Critical couplings of the finite-range well 1/√r, from Birman–Schwinger traces

In the continuum in three dimensions, H = −∇² − g v(r) (ħ = 1, mass ½), with v(r) = 1/√r for r < 1 and v = 0 beyond. Bound states with ℓ = 3 appear at couplings g₁ < g₂ < …. Bound the first two from the sums Tₙ = Σⱼ gⱼ⁻ⁿ, then repeat for ℓ = 4 and for ℓ = 5.

Bounds are rounded outwards (lower ones down, upper ones up). Percentages come from the printed numbers.

At zero energy the radial function is r³f, with f″ + 8f′/r = −g v f and f(0) = 1. It joins 1/r⁴ at r = 1 when the Jost function D(g) = f(1) + f′(1)/7 vanishes. In f = Σ(−g)ⁿfₙ, with f₀ = 1, the step from v fₙ to fₙ₊₁ turns r^p into r^(p+2)/((p + 2)(p + 9)). With D = Σ(−g)ⁿdₙ, so that dₙ₊₁ = ∫₀¹ r v fₙ dr/7:

v f₀ = 1/√r
f₁ = 4r^(3/2)/51
d₁ = 2/21 ≈ 0.09523810
v f₁ = 4r/51
f₂ = 2r³/765
d₂ = 4/1071 ≈ 0.003734827
v f₂ = 2r^(5/2)/765
f₃ = 8r^(9/2)/158355
d₃ = 4/48195 ≈ 0.00008299616
v f₃ = 8r⁴/158355
f₄ = 4r⁶/6175845
d₄ = 4/3325455 ≈ 1.202843×10⁻⁶
d₅ = 8/648463725, d₆ = 16/169249032225

Decimals are shown rounded, and later steps use unrounded values. D is the determinant Π(1 − g/gⱼ) of a positive kernel, so T₁ = d₁, T₂ = d₁T₁ − 2d₂, and so on by Newton's identities:

T₂ = 4/441 − 8/1071 = 4/2499 ≈ 0.001600640
T₃ = 8/52479 − 8/22491 + 4/16065 = 4/87465 ≈ 0.00004573258
T₄ = 8/1836765 − 16/2676429 + 8/1012095 − 16/3325455 = 352/239391705 ≈ 1.470393×10⁻⁶
T₅ ≈ 4.920897×10⁻⁸, T₆ ≈ 1.672939×10⁻⁹

Positivity means Tₙ^(−1/n) < g₁ < Tₙ₋₁/Tₙ. By Bonferroni's inequalities, the first zero of D cut off at order n is a lower bound for odd n and an upper one for even n. A validated node count gives 29.0695 < g₁ < 29.0696, and brackets give each printed bound's relative error, from the middle of that interval.

n | Tₙ^(−1/n) | Tₙ₋₁/Tₙ | zero at order n
1 | 10.5 (64%) | none | 10.5 (64%)
2 | 24.9 (14%) | 59.5 (105%) | none
3 | 27.9 (4.0%) | 35.0 (20%) | 18.2 (37%)
4 | 28.71 (1.2%) | 31.2 (7.3%) | none
5 | 28.94 (0.45%) | 29.89 (2.8%) | 25.4 (13%)
6 | 29.023 (0.16%) | 29.42 (1.2%) | none

Four traces also define a 2×2 Ritz problem, (T₁ − gT₂)(T₃ − gT₄) = (T₂ − gT₃)², or g² − 255g + 13685/2 = 0. Its roots G₁ ≈ 30.4755 and G₂ ≈ 224.52 give g₁ ≤ 30.5, 1.5 times closer than T₃/T₄, and g₂ ≤ 225. Taking G₂⁻⁴ ≈ 3.94×10⁻¹⁰ out of T₄ raises that trace's bound from 28.7171 to g₁ ≥ 28.7190, which removes 0.54% of its error. Taking G₁⁻³ ≈ 0.000035330 out of T₃ gives g₂ ≥ 45.8, which is 28% below the node count's g₂ ≈ 63.607.

For ℓ = 4, the divisor is (p + 2)(p + 11) and D = f(1) + f′(1)/9:
v f₀ = 1/√r
f₁ = 4r^(3/2)/63
d₁ = 2/27 ≈ 0.07407407
v f₁ = 4r/63
f₂ = r³/567
d₂ = 4/1701 ≈ 0.002351558
v f₂ = r^(5/2)/567
f₃ = 4r^(9/2)/137781
d₃ = 2/45927 ≈ 0.00004354737
v f₃ = 4r⁴/137781
f₄ = 2r⁶/6200145
d₄ = 2/3720087 ≈ 5.376218×10⁻⁷
T₂ = 4/729 − 8/1701 = 4/5103 ≈ 0.0007838526
T₃ = 8/137781 − 8/45927 + 2/15309 = 2/137781 ≈ 0.00001451579
T₄ = 4/3720087 − 16/8680203 + 4/1240029 − 8/3720087 = 8/26040609 ≈ 3.072125×10⁻⁷
Then g² − 378g + 15309 = 0, so 42.47 ≤ g₁ ≤ 46.2 and, from T₃, 61.3 ≤ g₂ ≤ 332.

For ℓ = 5, the divisor is (p + 2)(p + 13) and D = f(1) + f′(1)/11:
v f₀ = 1/√r
f₁ = 4r^(3/2)/75
d₁ = 2/33 ≈ 0.06060606
v f₁ = 4r/75
f₂ = 2r³/1575
d₂ = 4/2475 ≈ 0.001616162
v f₂ = 2r^(5/2)/1575
f₃ = 8r^(9/2)/439425
d₃ = 4/155925 ≈ 0.00002565336
v f₃ = 8r⁴/439425
f₄ = 4r⁶/22410675
d₄ = 4/14501025 ≈ 2.758426×10⁻⁷
T₂ = 4/1089 − 8/2475 = 4/9075 ≈ 0.0004407713
T₃ = 8/299475 − 8/81675 + 4/51975 = 4/698775 ≈ 5.724303×10⁻⁶
T₄ = 8/23059575 − 16/22460625 + 8/5145525 − 16/14501025 = 512/5957056875 ≈ 8.594848×10⁻⁸
Then g² − 525g + 59675/2 = 0, so 58.4 ≤ g₁ ≤ 64.9 and, from T₃, 78 ≤ g₂ ≤ 461.

In these two cases node counts give g₁ ≈ 43.278 and 59.919, and g₂ ≈ 85.636 and 110.28, so g₂/g₁ goes from 2.19 to 1.98 and 1.84. Bargmann's 1/T₁ now falls short of g₁ by 69% and 72%, and T₂^(−1/2) by 17% and 21%. These intervals don't order the second ℓ = 3 level and the first ℓ = 5 level, which the node count puts at g ≈ 63.607 and 59.919.